An electron and a repulsive charge in a spherical cavity with a harmonic potential: Temple and Lehmann bounds

In effective atomic units, H = −½∇² + 1/r + 0.005r² acts in the 3D continuum region r < 5, with ψ = 0 at r = 5. Enclose E, the second level with ℓ = 1. Levels are counted within that sector.

Bounds, including intermediate ones, are rounded outwards (lower ones down, upper ones up). Gaps and percentages come from the printed numbers.

If E < ρ ≤ E₃, the third level, then (H − E)(H − ρ) ≥ 0. That gives Temple's E ≥ ⟨H⟩ − variance/(ρ − ⟨H⟩) whenever ⟨H⟩ < ρ. Since 1/r + 0.005r² ≥ 0.322, and the third level without it is at least 2.377, E₃ ≥ 2.699. Rounding down, take ρ = 2.6.

Put r = 5x and write the radial function as r f(x). On 0 < x < 1,
  Hf = [−4x f″ − 16f′ + (40 + 25x³)f]/(200x).
The measure is x⁴ dx, and f needs f(1) = 0. The first four basis functions are
  f₁ = 1 − x,  Hf₁ = (7/25)/x − 1/5 + (1/8)x² − (1/8)x³
  f₂ = x − x²,  Hf₂ = −(2/25)/x + 2/5 − (1/5)x + (1/8)x³ − (1/8)x⁴
  f₃ = x² − x³,  Hf₃ = −1/5 + (14/25)x − (1/5)x² + (1/8)x⁴ − (1/8)x⁵
  f₄ = x³ − x⁴,  Hf₄ = −(9/25)x + (19/25)x² − (1/5)x³ + (1/8)x⁵ − (1/8)x⁶
i, j | ⟨fᵢ, fⱼ⟩ | ⟨fᵢ, Hfⱼ⟩ | ⟨Hfᵢ, Hfⱼ⟩
1, 1 | 1/105 | 1973/252000 | 192341/27720000
1, 2 | 1/168 | 2479/504000 | 102209/22176000
2, 2 | 1/252 | 613/173250 | 979063/240240000
1, 3 | 1/252 | 58/17325 | ≈0.00354884588
2, 3 | 1/360 | 1469/554400 | 3794159/1029600000
3, 3 | 1/495 | 307/144144 | 1329553/360360000
1, 4 | 1/360 | 191/79200 | ≈0.00297158855
2, 4 | 1/495 | 821/400400 | 2048551/600600000
3, 4 | 1/660 | 62729/36036000 | 7024243/1921920000
4, 4 | 1/858 | 1487/1001000 | ≈0.00379749170

The 2×2 secular equation 1320000ε² − 3470960ε + 1960977 = 0 has roots 0.82181 and 1.8078 (rounded up), so E ≤ 1.8078. Lehmann's vector, which maximizes the Temple bound, is near
  f = 4f₁ − 5f₂ = 4 − 9x + 5x²,
  Hf = (38/25)/x − 14/5 + x + ½x² − (9/8)x³ + (5/8)x⁴,
with ⟨H⟩ = 11767/9350 ≈ 1.259 and variance 0.53175. Subtracting 0.53175/1.341 ≈ 0.397 gives E ≥ 0.862.
The 3×3 secular equation ε³ − 5.99991259ε² + 10.2817343ε − 4.92082286 ≈ 0 has roots 0.80910, 1.7866 and 3.4043 (rounded up), so E ≤ 1.7866. Lehmann's vector is near
  f = 5f₁ − 12f₂ + 6f₃ = 5 − 17x + 18x² − 6x³,
  Hf = (59/25)/x − 7 + (144/25)x − (23/40)x² − (17/8)x³ + (9/4)x⁴ − (3/4)x⁵,
with ⟨H⟩ = 395791/218400 ≈ 1.8122 and variance 0.4021. Subtracting 0.4021/0.7878 ≈ 0.5104 gives E ≥ 1.301.
The 4×4 secular equation ε⁴ − 11.63780ε³ + 43.43035ε² − 60.57346ε + 26.31427 ≈ 0 has roots 0.80910, 1.6951, 3.2749 and 5.8588 (rounded up), so E ≤ 1.6951. Lehmann's vector is near
  f = 2f₁ + 16f₂ − 49f₃ + 29f₄ = 2 + 14x − 65x² + 78x³ − 29x⁴,
  Hf = −(18/25)/x + 79/5 − (1027/25)x + (3209/100)x² − (81/20)x³ − (65/8)x⁴ + (39/4)x⁵ − (29/8)x⁶,
with ⟨H⟩ = 88738/52225 ≈ 1.6991 and variance 0.02221. Subtracting 0.02221/0.9009 ≈ 0.0247 gives E ≥ 1.6744.

More polynomials close the gap, which is given relative to Δ = E₃ − E ≈ 1.25:
functions | Ritz upper | Temple with Ritz's vector | Lehmann lower | gap/Δ | seconds
2 | 1.81 | 0.71 | 0.86 | 0.76 | 0.003
3 | 1.79 | 1.13 | 1.30 | 0.39 | 0.004
4 | 1.696 | 1.640 | 1.677 | 0.015 | 0.005
5 | 1.695 | 1.659 | 1.681 | 0.011 | 0.007
7 | 1.69280 | 1.69227 | 1.69259 | 1.7e-4 | 0.01
9 | 1.6927870 | 1.6927842 | 1.6927859 | 8.8e-7 | 0.02
12 | 1.6927869142747 | 1.6927869142511 | 1.6927869142690 | 4.6e-12 | 0.03

The lower bound that each floor gives, with four functions (the last is min Hψ/ψ for a polynomial with two nodes):
floor | ρ | Lehmann
potential's minimum | 2.699 | 1.6792
local energy | 2.94 | 1.6829
At ρ = 2.6, raising the lower bound from 1.677 to 1.6927869142690 closes 83% of the 4-function gap.

Local-energy bounds on the same level with ∂ψ/∂r = −σψ at r = 5:
σ | lower | upper
0 | 1.1621 | 1.1622
0.2 | 1.2056 | 1.2057
2 | 1.4674 | 1.4675
∞ (ψ = 0) | 1.6927 | 1.6928